Ground-state energy of soft matter on a line with the flat-topped repulsion exp(−(r/1.1)³)

Identical classical particles lie on a line at mean density 1, with the pair energy v(r) = exp(−(r/1.1)³). They may coincide. Bound e₀, the infimum of the energy per particle e over all periodic configurations, with any cell and any number of particles in it.

Bounds are rounded outwards (lower ones down, upper ones up) after allowing for numerical error, which can move even a round value. Unless stated otherwise, gaps come from the printed bounds.

Poisson summation gives, for any smooth and rapidly falling radial h,
e = [ĥ(0) − h(0)]/2 + ½ Σ n (v − h)(r) + ½ Σ m ĥ(k),
where n is the mean number of partners at distance r, m ≥ 0 is the Bragg intensity at |k| > 0 (1 for each reciprocal vector of a lattice), and transforms use exp(−2πik·x). The first term is Cohn and Kumar's bound if h ≤ v and ĥ ≥ 0. Numerically v̂(0) = 1.965, and v̂ dips to −0.11 at k = 0.66, so h = v isn't allowed. The evenly spaced crystal has its first Bragg shell at 1.000, and putting that at the dip would take (1.000/0.66) = 1.5 particles per site.

The best trial crystal from a wider scan, and four of its rivals, with each pair on a site costing v(0) = 1. Both v and e use the unrounded r, and e covers all shells, with the tail bounded.
crystal | per site | first three r (n) on other sites | v(r) | e, at most
trimerized (gaps 9:9:2) | 1 | 0.3 (0.67), 1.35 (1.33), 1.65 (1.33) | 0.980, 0.157, 0.0342 | 0.4545
evenly spaced | 1 | 1 (2), 2 (2), 3 (2) | 0.472, 0.00245, 1.5×10⁻⁹ | 0.475
evenly spaced | 2 | 2 (4), 4 (4), 6 (4) | 0.00245, <10⁻¹², <10⁻¹² | 0.505
evenly spaced | 3 | 3 (6), 6 (6), 9 (6) | 1.5×10⁻⁹, <10⁻¹², <10⁻¹² | 1.001
evenly spaced | 4 | 4 (8), 8 (8), 12 (8) | <10⁻¹², <10⁻¹², <10⁻¹² | 1.51
Thick alternating slabs of two crystals do better: evenly spaced with 2 per site (volume 0.83 per particle, e ≤ 0.56434) and evenly spaced with 1 per site (volume 1.26 per particle, e ≤ 0.22249). The lever rule gives them 26/43 and 17/43 of the particles, so e₀ ≤ 0.4292.

A certificate of degree 3. With x = 0.4πr² and y = πk²/0.4, the transform takes x, x², x³ times e⁻ˣ to 0.5 − y, 0.75 − 3y + y², 1.875 − 11.25y + 7.5y² − y³ times 0.4^(−1/2) e⁻ʸ. So
h = (0.998 + 0.194x + 0.164x² − 0.068x³) e⁻ˣ has
ĥ = 0.4^(−1/2) (1.0905 + 0.079y − 0.346y² + 0.068y³) e⁻ʸ.
Interval arithmetic proves h ≤ v and ĥ ≥ 0. It's nearly tight at r = 0 (v = 1.000, h = 0.9980), r = 1.51 (v = 0.07527, h = 0.07410) and k = 0.66 (ĥ = 0.0018). With ĥ(0) = 1.7242 it gives e₀ ≥ 0.363.

Higher degrees, verified in the same way, with the best of five widths. Gaps are relative to the upper bound. The shells (uncertified) are the first with a weight over 0.001 in the relaxed optimum, the cheapest n, m ≥ 0 that obey Poisson's formula to that degree. No configuration need have them.
degree | x/πr² | r (n) | k (m) | lower bound | gap | seconds (for that width)
3 | 0.4 | 0 (0.51), 1.514 (3.06) | 0.664 (2.03) | 0.3674 | 14% | 0.05
7 | 0.4 | 0 (0.52), 1.516 (3.03), 3.032 (3.03) | 0.659 (2), 1.319 (2) | 0.3686 | 14% | 0.06
15 | 0.8 | 0 (0.52), 1.516 (3.03), 3.032 (3.03) | 0.66 (2), 1.319 (2) | 0.3686 | 14% | 0.09
Degrees 27 and 41 gave no better verified bound. So 0.3686 ≤ e₀ ≤ 0.4292.

The gap, from unrounded values, shell by shell in the best trial state (within a slab, m is multiplied by its density):
crystal, per site | shell | n or m | share of gap
evenly spaced, 2 | r = 0 | 1 | under 0.1%
evenly spaced, 2 | r = 1.66 | 4 | 3.6%
evenly spaced, 2 | k = 0.602 | 2.41 | 12.0%
evenly spaced, 2 | k = 1.205 | 2.41 | 2.1%
evenly spaced, 1 | r = 1.26 | 2 | 11.2%
evenly spaced, 1 | r = 2.52 | 2 | 0.1%
evenly spaced, 1 | k = 0.794 | 1.59 | 10.1%
evenly spaced, 1 | k = 1.587 | 1.59 | 0.2%
The density difference between the slabs, which is intensity near k = 0, supplies 60.6%. Farther shells supply 0.1%.

The last h also proves e₀ ≥ 0.8686ρ − 0.5 at every density ρ. If no two particles are closer than r₀, h ≤ v is only needed beyond it, and degree 41 gives e ≥ 0.3939 for r₀ = 0.3, e ≥ 0.4188 for r₀ = 0.5 and e ≥ 0.4367 for r₀ = 0.7. So no configuration that keeps all particles 0.7 apart can reach e₀.

The relaxed optimum ignores that particles are indivisible. Its shells, unrounded, give the count X in a random interval of length 1.5 the variance 0.024, but an integer with that mean has at least 0.25. Averaging (X − 1)(X − 2) ≥ 0 gives Yamada's condition Σ n γ(r) ≥ 1, where γ is the overlap of two such windows, which ends at r = 1.5. So h + λγ ≤ v adds 0.5λ to the bound. With λ ≈ 0.28 and a new h of degree 15, 0.3847 ≤ e₀ ≤ 0.4292, which closes 27% of the gap. The first shells move to r (n) = 0 (0.66), 1.375 (0.044), 1.669 (3.29), 3.34 (3.54).